A lower bound worked in full for cyanogen bromide (BrCN), (4e, 4o)

The model geometry is linear, with these bond lengths in Å: C–Br 1.78; C–N 1.16. H is the Coulomb Hamiltonian of 4 electrons in the 4 natural orbitals of a ¹A₁ CASSCF/def2-SVP solution, with 22 inner orbitals (13 a₁, 1 a₂, 4 b₁, 4 b₂) kept full.

Orbitals (C2v labels; main atomic weights):
1 (b₁), 2 (b₂): π(C–N); N 2p 53%, C 2p 46%
3 (b₁), 4 (b₂): π*(C–N); C 2p 50%, N 2p 46%

With E_pq = Σ_σ a†_pσ a_qσ, and leaving out the constant energy of the nuclei and inner orbitals, H = Σ h_pq E_pq + ½ Σ (pq|rs)(E_pq E_rs − δ_qr E_ps). The integrals below, rounded to whole millihartrees (mEh), define this finite model, whose lower bounds say nothing about the continuum. Those not related to them by permutation symmetry are zero.
h₁₁ = −1991, h₂₂ = −1991, h₃₃ = −1599, h₄₄ = −1599, h₁₃ = −124, h₂₄ = −124
(11|11) = 532, (22|22) = 532, (33|33) = 577, (44|44) = 577, (11|22) = 489, (11|33) = 539, (11|44) = 500, (22|33) = 500, (22|44) = 539, (33|44) = 531
(12|12) = 21, (13|13) = 162, (14|14) = 16, (23|23) = 16, (24|24) = 162, (34|34) = 23
(11|13) = 45, (11|24) = 40, (12|14) = 3, (12|23) = 3, (12|34) = 20, (13|22) = 40, (13|24) = 131, (13|33) = 43, (13|44) = 38, (14|23) = 16, (14|34) = 2, (22|24) = 45, (23|34) = 2, (24|33) = 38, (24|44) = 43

Enclose its lowest singlet energy E by a trial state and a certificate short enough to check.

Energy bounds are rounded outwards (lower ones down, upper ones up), and floors on eigenvalues and the certificate's constant are rounded down. Gaps come from the printed energies.

The determinant Φ with occupations |2200⟩ has E₀ = 2h₁₁ + 2h₂₂ + (11|11) + (22|22) + 4(11|22) − 2(12|12) = −4986. These orthogonal functions have its spin:
E₃₁E₄₂Φ, with squared norm 4 and coupling to Φ 4(13|24) − 2(14|23) = 492
E₃₁²Φ/2, with coupling to Φ (13|13) = 162, lies −2h₁₁ + 2h₃₃ − (11|11) + (33|33) − 4(11|22) + 4(22|33) + 2(12|12) − 2(23|23) = 883 above it
E₄₂²Φ/2, with coupling to Φ (24|24) = 162
E₃₁²E₄₂²Φ/4, with coupling to Φ 0
On Φ and these, H − E₀ has the lower triangle [0; 492, 4760; 162, 484, 883; 162, 484, 0, 883; 0, 492, 162, 162, 1822]. The coefficients 1, −0.07, −0.14, −0.14, 0.04 give E ≤ −4986 − 86.1584/1.0604 ≤ −5067.25. Full CI, which is numerically exact, gives E ≤ −5069.795, so the correlation energy E₀ − E is 83.795 mEh.

On 4 electrons, H is a sum over pairs of K = (h + h′)/3 + v, where h and h′ act on the pair's two electrons and v is their repulsion. A singlet has on average 3 singlet and 3 triplet pairs. Each costs at least K's lowest eigenvalue for its spin (the D condition). The normalized pair 11 has 2×(−1991)/3 + 532 = −795.3, and 12 has (−1991 − 1991)/3 + 489 ± 21. Here are K's blocks, as rounded lower triangles, each with a floor on its eigenvalues that was proved by exact elimination.
Singlet 11, 13, 22, 24, 33, 44: [−795.3; 5.2, −495.7; 21.0, 4.2, −795.3; 4.2, 36.0, 5.2, −495.7; 162.0, 2.4, 16.0, 2.8, −489.0; 16.0, 2.8, 162.0, 2.4, 23.0, −489.0] ≥ −875.1
Singlet 12, 14, 23, 34: [−817.3; 1.7, −680.7; 1.7, 151.0, −680.7; 147.0, −1.3, −1.3, −512.0] ≥ −876.7
Triplet 12, 14, 23, 34: [−859.3; −4.3, −712.7; 4.3, −111.0, −712.7; 115.0, −5.3, 5.3, −558.0] ≥ −898.3
Triplet 13, 24: [−819.7; 4.0, −819.7] ≥ −823.7
So E ≥ −3×876.7 − 3×898.3 = −5325.0, a gap of 305% of the correlation energy.

Holes give the Q condition. The full shell has the Fock elements F₁₁ = −1991 + 532 + 2×489 − 21 + 2×539 − 162 + 2×500 − 16 = 1398, F₂₂ = −1991 + 532 + 2×489 − 21 + 2×500 − 16 + 2×539 − 162 = 1398, F₃₃ = −1599 + 577 + 2×539 − 162 + 2×500 − 16 + 2×531 − 23 = 1917, F₄₄ = −1599 + 577 + 2×500 − 16 + 2×539 − 162 + 2×531 − 23 = 1917, F₁₃ = 115 and F₂₄ = 115, and the energy tr(h + F) = −550. Its 4 holes have −F for h and the same repulsion, and form 3 singlet and 3 triplet pairs.
Singlet 11, 13, 22, 24, 33, 44: [−400.0; 9.4, −404.0; 21.0, 4.2, −400.0; 4.2, 36.0, 9.4, −404.0; 162.0, 6.6, 16.0, 2.8, −701.0; 16.0, 2.8, 162.0, 6.6, 23.0, −701.0] ≥ −783.0
Singlet 12, 14, 23, 34: [−422.0; 4.7, −589.0; 4.7, 151.0, −589.0; 147.0, 1.7, 1.7, −724.0] ≥ −783.8
Triplet 12, 14, 23, 34: [−464.0; −1.3, −621.0; 1.3, −111.0, −621.0; 115.0, −2.3, 2.3, −770.0] ≥ −808.5
Triplet 13, 24: [−728.0; 4.0, −728.0] ≥ −732.0
So E ≥ −550 − 3×783.8 − 3×808.5 = −5326.9, a gap of 307%.

Subtracting squares first does better. Let γ_pq = ⟨E_pq⟩ and Γ_pq,rs = Σ_στ ⟨a†_pσ a†_qτ a_sτ a_rσ⟩ = Γ_qp,sr = Γ_rs,pq in a real state, so that ⟨H⟩ = Σ h_pq γ_pq + ½ Σ (pr|qs) Γ_pq,rs. ‖B‖² is ⟨B†B⟩ summed over any spin components, and P†_pq = a†_p↑a†_q↓ + a†_q↑a†_p↓ (one term if p = q).
s₁ = ‖E₁₃ + 0.99E₂₄ + 0.3E₃₁ + 0.3E₄₂‖² = 0.09γ₁₁ + 0.09γ₂₂ + γ₃₃ + 0.9801γ₄₄ + 1.09Γ₁₃,₃₁ + 1.0701Γ₂₄,₄₂ + 0.6Γ₁₁,₃₃ + 1.194Γ₁₂,₃₄ + 2.16Γ₁₄,₃₂ + 0.594Γ₂₂,₄₄
s₂ = ‖P†₂₂ + 0.55P†₁₁ + 0.19P†₄₄ + 0.13P†₃₃‖² = 1.3555 − 0.3025γ₁₁ − γ₂₂ − 0.0169γ₃₃ − 0.0361γ₄₄ + 0.15125Γ₁₁,₁₁ + 0.5Γ₂₂,₂₂ + 0.00845Γ₃₃,₃₃ + 0.01805Γ₄₄,₄₄ + 0.55Γ₁₁,₂₂ + 0.0715Γ₁₁,₃₃ + 0.1045Γ₁₁,₄₄ + 0.13Γ₂₂,₃₃ + 0.19Γ₂₂,₄₄ + 0.0247Γ₃₃,₄₄
s₃ = ‖E₁₄ + 0.41E₃₄ + 0.34E₁₂‖² = 0.1156γ₂₂ + 1.1681γ₄₄ + 0.68γ₂₄ + 0.1156Γ₁₂,₂₁ + Γ₁₄,₄₁ + 0.1681Γ₃₄,₄₃ + 0.68Γ₁₂,₄₁ + 0.2788Γ₁₄,₂₃ + 0.82Γ₁₄,₄₃
s₄ = ‖E₂₄ − 0.99E₁₃ + 0.02E₄₂ − 0.01E₃₁‖² = 0.0001γ₁₁ + 0.0004γ₂₂ + 0.9801γ₃₃ + γ₄₄ + 0.9802Γ₁₃,₃₁ + 1.0004Γ₂₄,₄₂ + 0.0198Γ₁₁,₃₃ − 0.0596Γ₁₂,₃₄ − 1.9804Γ₁₄,₃₂ + 0.04Γ₂₂,₄₄
s₅ = ‖E₂₃ + 0.69E₁₄‖² = γ₃₃ + 0.4761γ₄₄ + 0.4761Γ₁₄,₄₁ + Γ₂₃,₃₂ + 1.38Γ₁₃,₄₂
s₆ = ‖P†₁₂ + 0.16P†₃₄ − 0.12P†₁₄ + 0.07P†₂₃‖² = 2.0898 − 1.0144γ₁₁ − 1.0049γ₂₂ − 0.0305γ₃₃ − 0.04γ₄₄ − 0.1016γ₁₃ + 0.2176γ₂₄ + Γ₁₂,₁₂ + Γ₁₂,₂₁ + 0.0144Γ₁₄,₁₄ + 0.0144Γ₁₄,₄₁ + 0.0049Γ₂₃,₂₃ + 0.0049Γ₂₃,₃₂ + 0.0256Γ₃₄,₃₄ + 0.0256Γ₃₄,₄₃ − 0.24Γ₁₂,₁₄ + 0.14Γ₁₂,₂₃ + 0.14Γ₁₂,₃₂ + 0.32Γ₁₂,₃₄ − 0.24Γ₁₂,₄₁ + 0.32Γ₁₂,₄₃ − 0.0168Γ₁₄,₂₃ − 0.0168Γ₁₄,₃₂ − 0.0384Γ₁₄,₃₄ − 0.0384Γ₁₄,₄₃ + 0.0224Γ₂₃,₃₄ + 0.0224Γ₂₃,₄₃
s₇ = ‖P†₁₁ + 0.21P†₁₃ + 0.17P†₃₃‖² = 1.1171 − 1.0441γ₁₁ − 0.073γ₃₃ − 0.4914γ₁₃ + 0.5Γ₁₁,₁₁ + 0.0441Γ₁₃,₁₃ + 0.0441Γ₁₃,₃₁ + 0.01445Γ₃₃,₃₃ + 0.42Γ₁₁,₁₃ + 0.17Γ₁₁,₃₃ + 0.0714Γ₁₃,₃₃
s₈ = ‖P†₁₁ − 0.56P†₂₂ + 0.14P†₃₃ − 0.05P†₄₄‖² = 1.3357 − γ₁₁ − 0.3136γ₂₂ − 0.0196γ₃₃ − 0.0025γ₄₄ + 0.5Γ₁₁,₁₁ + 0.1568Γ₂₂,₂₂ + 0.0098Γ₃₃,₃₃ + 0.00125Γ₄₄,₄₄ − 0.56Γ₁₁,₂₂ + 0.14Γ₁₁,₃₃ − 0.05Γ₁₁,₄₄ − 0.0784Γ₂₂,₃₃ + 0.028Γ₂₂,₄₄ − 0.007Γ₃₃,₄₄

In ⟨H⟩ − 194.4s₁ − 100s₂ − 29s₃ − 37s₄ − 68.9s₅ − 52s₆ − 37.8s₇ − 65s₈, these coefficients change:
constant: −1.3555×100 − 2.0898×52 − 1.1171×37.8 − 1.3357×65 ≥ −373.27
γ₁₁: −1991 − 0.09×194.4 + 0.3025×100 − 0.0001×37 + 1.0144×52 + 1.0441×37.8 + 65 ≈ −1821.03
γ₂₂: −1991 − 0.09×194.4 + 100 − 0.1156×29 − 0.0004×37 + 1.0049×52 + 0.3136×65 ≈ −1839.22
γ₃₃: −1599 − 194.4 + 0.0169×100 − 0.9801×37 − 68.9 + 0.0305×52 + 0.073×37.8 + 0.0196×65 ≈ −1891.25
γ₄₄: −1599 − 0.9801×194.4 + 0.0361×100 − 1.1681×29 − 37 − 0.4761×68.9 + 0.04×52 + 0.0025×65 ≈ −1887.36
γ₁₃: −248 + 0.1016×52 + 0.4914×37.8 ≈ −224.14
γ₂₄: −248 − 0.68×29 − 0.2176×52 ≈ −279.04
Γ₁₁,₁₁: 266 − 0.15125×100 − 0.5×37.8 − 0.5×65 ≈ 199.48
Γ₁₂,₁₂: 489 − 52 = 437
Γ₁₂,₂₁: 21 − 0.1156×29 − 52 ≈ −34.35
Γ₁₃,₁₃: 539 − 0.0441×37.8 ≈ 537.33
Γ₁₃,₃₁: 162 − 1.09×194.4 − 0.9802×37 − 0.0441×37.8 ≈ −87.83
Γ₁₄,₁₄: 500 − 0.0144×52 ≈ 499.25
Γ₁₄,₄₁: 16 − 29 − 0.4761×68.9 − 0.0144×52 ≈ −46.55
Γ₂₂,₂₂: 266 − 0.5×100 − 0.1568×65 ≈ 205.81
Γ₂₃,₂₃: 500 − 0.0049×52 ≈ 499.75
Γ₂₃,₃₂: 16 − 68.9 − 0.0049×52 ≈ −53.15
Γ₂₄,₄₂: 162 − 1.0701×194.4 − 1.0004×37 ≈ −83.04
Γ₃₃,₃₃: 288.5 − 0.00845×100 − 0.01445×37.8 − 0.0098×65 ≈ 286.47
Γ₃₄,₃₄: 531 − 0.0256×52 ≈ 529.67
Γ₃₄,₄₃: 23 − 0.1681×29 − 0.0256×52 ≈ 16.79
Γ₄₄,₄₄: 288.5 − 0.01805×100 − 0.00125×65 ≈ 286.61
Γ₁₁,₁₃: 90 − 0.42×37.8 ≈ 74.12
Γ₁₁,₂₂: 21 − 0.55×100 + 0.56×65 = 2.4
Γ₁₁,₃₃: 162 − 0.6×194.4 − 0.0715×100 − 0.0198×37 − 0.17×37.8 − 0.14×65 ≈ 21.95
Γ₁₁,₄₄: 16 − 0.1045×100 + 0.05×65 = 8.8
Γ₁₂,₁₄: 80 + 0.24×52 = 92.48
Γ₁₂,₂₃: 6 − 0.14×52 = −1.28
Γ₁₂,₃₂: 80 − 0.14×52 = 72.72
Γ₁₂,₃₄: 262 − 1.194×194.4 + 0.0596×37 − 0.32×52 ≈ 15.45
Γ₁₂,₄₁: 6 − 0.68×29 + 0.24×52 = −1.24
Γ₁₂,₄₃: 32 − 0.32×52 = 15.36
Γ₁₃,₃₃: 86 − 0.0714×37.8 ≈ 83.3
Γ₁₃,₄₂: 32 − 1.38×68.9 ≈ −63.08
Γ₁₄,₂₃: 40 − 0.2788×29 + 0.0168×52 ≈ 32.79
Γ₁₄,₃₂: 262 − 2.16×194.4 + 1.9804×37 + 0.0168×52 ≈ −83.76
Γ₁₄,₃₄: 76 + 0.0384×52 ≈ 78
Γ₁₄,₄₃: 4 − 0.82×29 + 0.0384×52 ≈ −17.78
Γ₂₂,₃₃: 16 − 0.13×100 + 0.0784×65 ≈ 8.1
Γ₂₂,₄₄: 162 − 0.594×194.4 − 0.19×100 − 0.04×37 − 0.028×65 ≈ 24.23
Γ₂₃,₃₄: 4 − 0.0224×52 ≈ 2.84
Γ₂₃,₄₃: 76 − 0.0224×52 ≈ 74.84
Γ₃₃,₄₄: 23 − 0.0247×100 + 0.007×65 ≈ 20.99
Sharing each, unrounded, among its equal moments gives new integrals, and a new K.
Singlet 11, 13, 22, 24, 33, 44: [−815.07; −0.42, −787.93; 2.40, 4.24, −814.53; 4.24, −11.54, −2.13, −786.24; 21.95, 6.07, 8.10, 2.83, −687.89; 8.80, 2.83, 24.23, −4.96, 20.99, −685.01] ≥ −819.73
Singlet 12, 14, 23, 34: [−817.44; −0.89, −783.43; −1.64, −25.48, −796.90; 15.41, −7.25, −7.67, −713.07] ≥ −819.72
Triplet 12, 14, 23, 34: [−748.73; 0.35, −690.33; 0.36, 58.27, −690.59; 0.05, 10.53, 10.51, −746.66] ≥ −748.74
Triplet 13, 24: [−612.27; 51.54, −620.15] ≥ −667.91
So E ≥ −373.27 − 3×819.73 − 3×748.74 = −5078.68, a gap of 11%, and with the short trial state −5078.68 ≤ E ≤ −5067.25.

What each square buys, with the weights optimized afresh each time:
square | E ≥ with those up to it | E ≥ with all but it
s₁ | −5126.5 | −5303
s₂ | −5103.8 | −5115.6
s₃ | −5097.4 | −5089.1
s₄ | −5096.3 | −5082.2
s₅ | −5095.7 | −5083.6
s₆ | −5095.2 | −5095.6
s₇ | −5084.8 | −5090.2
s₈ | −5078.1 | −5084.8

A semidefinite program over all squares of aa, a†a† and a†a (DQG) certifies −5072.55 (a gap of 3.3%, in 0.02 s). Adding T1 and T2′, the sums of two squares of cubic operators whose three-electron terms cancel, gives −5070.615 (a gap of 0.98%, in 0.04 s).